Certifying the spin gap of an eight-site piece of the square lattice in the Hubbard model

The sites, with one orbital each, lie on a square grid:

 1   2   3
 4   5   6
 7   8

The 10 nearest-neighbour bonds are 1–2–3, 4–5–6, 7–8, 1–4, 2–5, 3–6, 4–7 and 5–8. The Hamiltonian is H = −t Σ hᵢⱼ + U Σ nᵢ↑nᵢ↓, where hᵢⱼ = Σσ (c†ᵢσ cⱼσ + h.c.) hops along a bond. Here t = 1 and U = 4, so energies are in units of t.

For four electrons in this finite lattice model, E(S) is the lowest energy with total spin S. Which spin lies lowest, and by how much?

Bounds are rounded outwards (lower ones down, upper ones up). Gaps and percentages come from the rounded numbers.

The one-electron levels are ±2.676, ±1.414, ±0.915 and 0 (twice), so four free electrons close a shell below a gap of 0.499. Site by site, the frontier orbitals are (0, 0.35, 0.50, −0.35, 0, 0.35, −0.50, −0.35) at −1.414 and (0.64, 0.29, −0.12, 0.29, −0.25, −0.41, −0.12, −0.41) at −0.915.

S | multiplets | free electrons | E(S) ≤ (numerical eigenvector)
0 | 336 | −8.18 | −6.914
1 | 378 | −7.68 | −6.754
2 | 70 | −5.01 | −5.005

The trial states suggest Δ = E(1) − E(0) ≈ 0.160, but a positive lower bound on Δ needs a lower bound on E(1) above −6.914. We minimize ⟨H⟩ over moments for which ⟨A†B⟩ is a positive semidefinite matrix, and verify the dual solution in interval arithmetic. The sector enters as ⟨A†Z⟩ = 0 for Z = Σnᵢ − 4 and the total Sᶻ − S and S⁺, which annihilate a multiplet's top state. Operators that lead to an impossible sector are set to annihilate the state. Moments are averaged over the symmetry (2↔4, 3↔7, 6↔8). Rung 0 draws A and B from 1, cᵢσ, nᵢ, nᵢ↑nᵢ↓, cᵢ↑cᵢ↓ and the spins Sᵢ, and each later rung adds a family, all together with adjoints, spin-rotated images and i ↔ j.

rung | added | moments | seconds | E(0) ≥ | E(1) ≥ | Δ ≥ | Δ ≤
0 | – | 119 and 214 | 0.06 | −8.181 | −7.682 | −0.768 | 1.427
1 | nᵢ↓cᵢ↑ on the 8 sites | 164 and 304 | 0.09 | −7.504 | −7.017 | −0.103 | 0.750
2 | Sᶻᵢcⱼ↑ + S⁻ᵢcⱼ↓ on the 10 bonds | 372 and 744 | 0.4 | −7.156 | −6.895 | 0.019 | 0.402
3 | Sᶻᵢcₖ↑ + S⁻ᵢcₖ↓ on the 11 pairs i, k two bonds apart | 732 and 1577 | 2.3 | −7.049 | −6.832 | 0.082 | 0.295
4 | c†c and cc on all 28 pairs (the D, Q and G conditions) | 1168 and 2747 | 14 | −6.948 | −6.755 | 0.159 | 0.194
5 | nᵢcⱼ↑ on the 10 bonds | 1534 and 3526 | 23 | −6.943 | −6.755 | 0.159 | 0.189

Rung 2 is the first to prove Δ > 0, and the last bracket is 19% as wide as the expected gap. For the other spins, a certified diagonalization gives E(2) ≥ −5.006. So the ground state is a singlet, and these bounds put every other spin at least 0.159 higher. Here the sectors are small enough for verified Cholesky factorizations of H − E. With the numerical eigenvectors they give −6.9150 ≤ E(0) ≤ −6.9149 and −6.7545 ≤ E(1) ≤ −6.7544, so 0.1604 ≤ Δ ≤ 0.1606. The differences of each rung's two lower bounds, 0.487, 0.261, 0.217, 0.193 and 0.188 from rung 1 on, are only estimates. At rung 3, a rotation-invariant mixture with only ⟨S²⟩ ≥ 2 has 732 moments and gives E(1) ≥ −7.055, a loss of 0.223. Keeping Sᶻ = 1 but dropping the condition on S⁺ gives −6.833, a loss of 0.001.

Some uncertified moments at rung 5, beside the symmetry-averaged trial states', are:

moment | S = 0, optimum | S = 0, trial | S = 1, optimum | S = 1, trial
⟨Sᶻ₁⟩ | 0.000 | 0.000 | 0.226 | 0.226
⟨Sᶻ₂⟩ | 0.000 | 0.000 | 0.095 | 0.095
⟨Sᶻ₃⟩ | 0.000 | 0.000 | 0.151 | 0.151
⟨Sᶻ₅⟩ | 0.000 | 0.000 | −0.019 | −0.019
⟨Sᶻ₆⟩ | 0.000 | 0.000 | 0.150 | 0.150
⟨h₁₂⟩ | 0.590 | 0.577 | 0.781 | 0.782
⟨h₂₃⟩ | 0.908 | 0.925 | 0.659 | 0.659
⟨h₂₅⟩ | 0.760 | 0.762 | 0.663 | 0.663
⟨h₃₆⟩ | 0.954 | 0.959 | 0.821 | 0.822
⟨h₅₆⟩ | 0.579 | 0.577 | 0.721 | 0.721
electrons per orbital at −2.676 | 1.886 | 1.891 | 1.892 | 1.892
electrons per orbital at −1.414 | 1.764 | 1.793 | 0.994 | 0.994
electrons per orbital at −0.915 | 0.145 | 0.112 | 0.978 | 0.978
electrons per orbital at 0.000 | 0.069 | 0.068 | 0.045 | 0.045

For other values of U the first rungs give these lower bounds on Δ.

U | E(0) ≤ | E(1) ≤ | difference | rung 1 | rung 2 | rung 3
−8 | −18.250 | −13.216 | 5.034 | 4.068 | 4.299 | 4.492
−2 | −9.635 | −8.612 | 1.023 | 0.821 | 0.904 | 0.947
1 | −7.713 | −7.355 | 0.358 | 0.320 | 0.339 | 0.348
2 | −7.368 | −7.102 | 0.266 | 0.154 | 0.208 | 0.235
8 | −6.465 | −6.393 | 0.072 | −0.389 | −0.176 | −0.078
16 | −6.133 | −6.116 | 0.017 | −0.610 | −0.317 | −0.205